The 5pπ level of KF²⁷⁺ at R = 2.5 bohr

An electron in ℝ³ has H = −½Δ − 19/r_A − 9/r_B in atomic units, with A and B fixed 2.5 apart. In ξ = (r_A+r_B)/2.5 and η = (r_B−r_A)/2.5, 5pπ has axial angular momentum m = 1, 3 nodes in ξ and no node in η. We enclose the 5pπ eigenvalue E.

Bounds are rounded outwards (lower ones down, upper ones up). Gaps and percentages come from the printed numbers, unless stated otherwise.

At R = 0 the level is the 5p state of charge 28, at −392/25. At large R, 5pπ becomes A's n = 5 parabolic state with n₁ = 3, n₂ = 0, at −361/50.

With E = −(8/25)p², 2r_Ar_B(H−E) splits into
X = −∂(ξ²−1)∂ + 1/(ξ²−1) + p²(ξ²−1) − 70ξ on ξ > 1 and Y = −∂(1−η²)∂ + 1/(1−η²) + p²(1−η²) − 25η on |η| < 1.
Let α be X's fourth eigenvalue, and β Y's lowest. Both grow with p, and they cancel at the p of 5pπ. So any p and λ with α ≥ λ ≥ −β prove E ≥ −(8/25)p², and the reverse inequalities prove the reverse.

For a lower bound take p = 5.5 and λ = 0.6, and put ν = 70/2p = 70/11 and x = 11(ξ−1). Expand in Laguerre functions, f = √x e^(−x/2) Σ cₖLₖ⁽¹⁾(x), whose squared norms go as the binomials C(k+1,1). X is the diagonal 22(k+1) − ν(ν−1) − 70, plus D†D with D = x d/dx + x/2 − 59/11, minus 5.5/(x+22). D†D is a sum of squares that link neighbouring k. The last term is −1/4 plus more squares, since f²x/(x+22) is the minimum of (f−d)² + xd²/22 over a second series d with coefficients dₖ. Dropping the squares that reach k ≥ 5 can only lower X − 0.6. It leaves a diagonal tail ≥ 27.0 and this form, exact in the proof and rounded here:
−82.98c₀² − 122.0c₁² − 116.9c₂² − 67.93c₃² + 25.09c₄² + (4.864c₀ + 2c₁)² + 2(3.864c₁ + 3c₂)² + 3(2.864c₂ + 4c₃)² + 4(1.864c₃ + 5c₄)² + 0.25(c₀ − d₀)² + 0.5(c₁ − d₁)² + 0.75(c₂ − d₂)² + (c₃ − d₃)² + 1.25(c₄ − d₄)² + 0.02273(d₀ − d₁)² + 0.06818(d₁ − d₂)² + 0.1364(d₂ − d₃)² + 0.2273(d₃ − d₄)².
Gaussian elimination, here and below on the exact form, gives the pivots 0.273 (d₀), −59.3 (c₀), 0.589 (d₁), −86.4 (c₁), 0.947 (d₂), −68.0 (c₂), 1.34 (d₃), 11.5 (c₃), 1.44 (d₄), 5.23 (c₄). Each negative one counts an eigenvalue under λ, and with 3 negative pivots, α ≥ 0.6.

On series Σ (2l+1)uₗPₗ⁽¹⁾(η) of associated Legendre functions, Y + 0.6 has the form Σ C(l+1,2)[(2l+1)(l²+l−24.4)uₗ² + 25(l+2)(uₗ−uₗ₊₁)² + 30.25(l+2)(l+3)(uₗ−uₗ₊₂)²/(2l+3)]. Dropping the squares that reach l ≥ 9 leaves a tail ≥ 65.6 and this symmetric 8×8 band matrix:
l | diagonal | to l+1 | to l+2 | pivot
1 | 80.4 | −75 | −72.6 | 80.4
2 | 358.3 | −300 | −259.3 | 288
3 | 1207 | −750 | −605 | 672
4 | 3268 | −1500 | −1155 | 1298
5 | 7609 | −2625 | −1955 | 2353
6 | 15834 | −4200 | −3049 | 4912
7 | 25727 | −6300 | – | 10390
8 | 38480 | – | – | 24091
With no negative pivot, β ≥ −0.6 and E ≥ −(8/25)(5.5)² ≥ −9.68.

For an upper bound keep every square, but set the coefficients with k ≥ 5 or l ≥ 9 to zero, which can only raise α and β. At p = 5.47, λ = 0.5 and ν = 3500/547, X − 0.5 gives
−83.41c₀² − 123.1c₁² − 119.0c₂² − 71.09c₃² + 20.54c₄² + (4.899c₀ + 2c₁)² + 2(3.899c₁ + 3c₂)² + 3(2.899c₂ + 4c₃)² + 4(1.899c₃ + 5c₄)² + 5(0.8985c₄)² + 0.25(c₀ − d₀)² + 0.5(c₁ − d₁)² + 0.75(c₂ − d₂)² + (c₃ − d₃)² + 1.25(c₄ − d₄)² + 0.02285(d₀ − d₁)² + 0.06856(d₁ − d₂)² + 0.1371(d₂ − d₃)² + 0.2285(d₃ − d₄)² + 0.3428d₄²,
with pivots 0.273 (d₀), −59.4 (c₀), 0.590 (d₁), −87.0 (c₁), 0.948 (d₂), −69.3 (c₂), 1.35 (d₃), 8.95 (c₃), 1.78 (d₄), −35.4 (c₄), so α < 0.5. Y + 0.5 gives Σ C(l+1,2)[(2l+1)(l²+l−24.5)uₗ² + 25(l+2)(uₗ−uₗ₊₁)² + 29.9209(l+2)(l+3)(uₗ−uₗ₊₂)²/(2l+3)], which is about −11224 at (u₁, u₂, u₃, u₄, u₅, u₆, u₇, u₈) = (100, 69, 40, 20, 8, 3, 1, 0). So β < −0.5 and E < −9.57.

Keeping N Laguerre and L Legendre terms, and tuning p, gives these bounds on E. The spreads are the distances between the two bounds on α, and on β, at the true p.
N | L | α spread | β spread | lower | upper | gap/(−E) | time
0 | 0 | – | – | −16.0 | none | – | 7 ms
5 | 2 | 0.06 | 33 | −12.8 | −8.1 | 49% | 9 ms
5 | 4 | 0.06 | 12 | −11.2 | −9.3 | 20% | 10 ms
5 | 6 | 0.06 | 1 | −9.83 | −9.62 | 2.2% | 9 ms
5 | 8 | 0.06 | 0.04 | −9.659 | −9.645 | 0.15% | 9 ms
6 | 10 | 1×10⁻⁵ | 0.0004 | −9.650553 | −9.650499 | 0.00056% | 10 ms
6 | 12 | 1×10⁻⁵ | 2×10⁻⁶ | −9.6505042 | −9.6505026 | 1.7×10⁻⁵% | 10 ms
8 | 14 | 9×10⁻¹⁰ | 6×10⁻⁹ | −9.65050321894 | −9.65050321810 | 8.7×10⁻⁹% | 10 ms
The first row, with no squares, solves 16p + 35/p − 1225/p² = 93.25. With long cuts but one whole group of squares omitted, the bound is −11.7 without D†D (21% too low), −11.4 without p²(1−η²) (18% too low), −10.27 without 25(1−η) (6.4% too low) and −9.6577 without the differences of the dₖ (0.075% too low).

Uncertified, the eigenfunctions of X and Y for 5pπ have ⟨ξ⟩ = 1.702, ⟨ξ²⟩ = 3.244, ⟨η⟩ = 0.831 and ⟨η²⟩ = 0.705. So ⟨1/r_A⟩ = (4/5)(1.702 + 0.831)/(3.244 − 0.705) = 0.798, ⟨1/r_B⟩ = (4/5)(1.702 − 0.831)/(3.244 − 0.705) = 0.274. Their unrounded values give ⟨−½Δ⟩ = 7.99 and, by the virial theorem, dE/dR = 0.66.

Stretching KF²⁷⁺ in 5pπ, cuts that reach a gap of 0.01% before rounding give:
R | p | N | L | E
1.2 | 2.8 | 6 | 7 | [−11.026, −11.024]
2.5 | 5.5 | 6 | 9 | [−9.6511, −9.6504]
4 | 8.5 | 6 | 11 | [−8.9475, −8.9468]
6 | 12 | 6 | 13 | [−8.4687, −8.4678]
10 | 20 | 6 | 17 | [−8.0234, −8.0230]
20 | 39 | 5 | 24 | [−7.6451, −7.6444]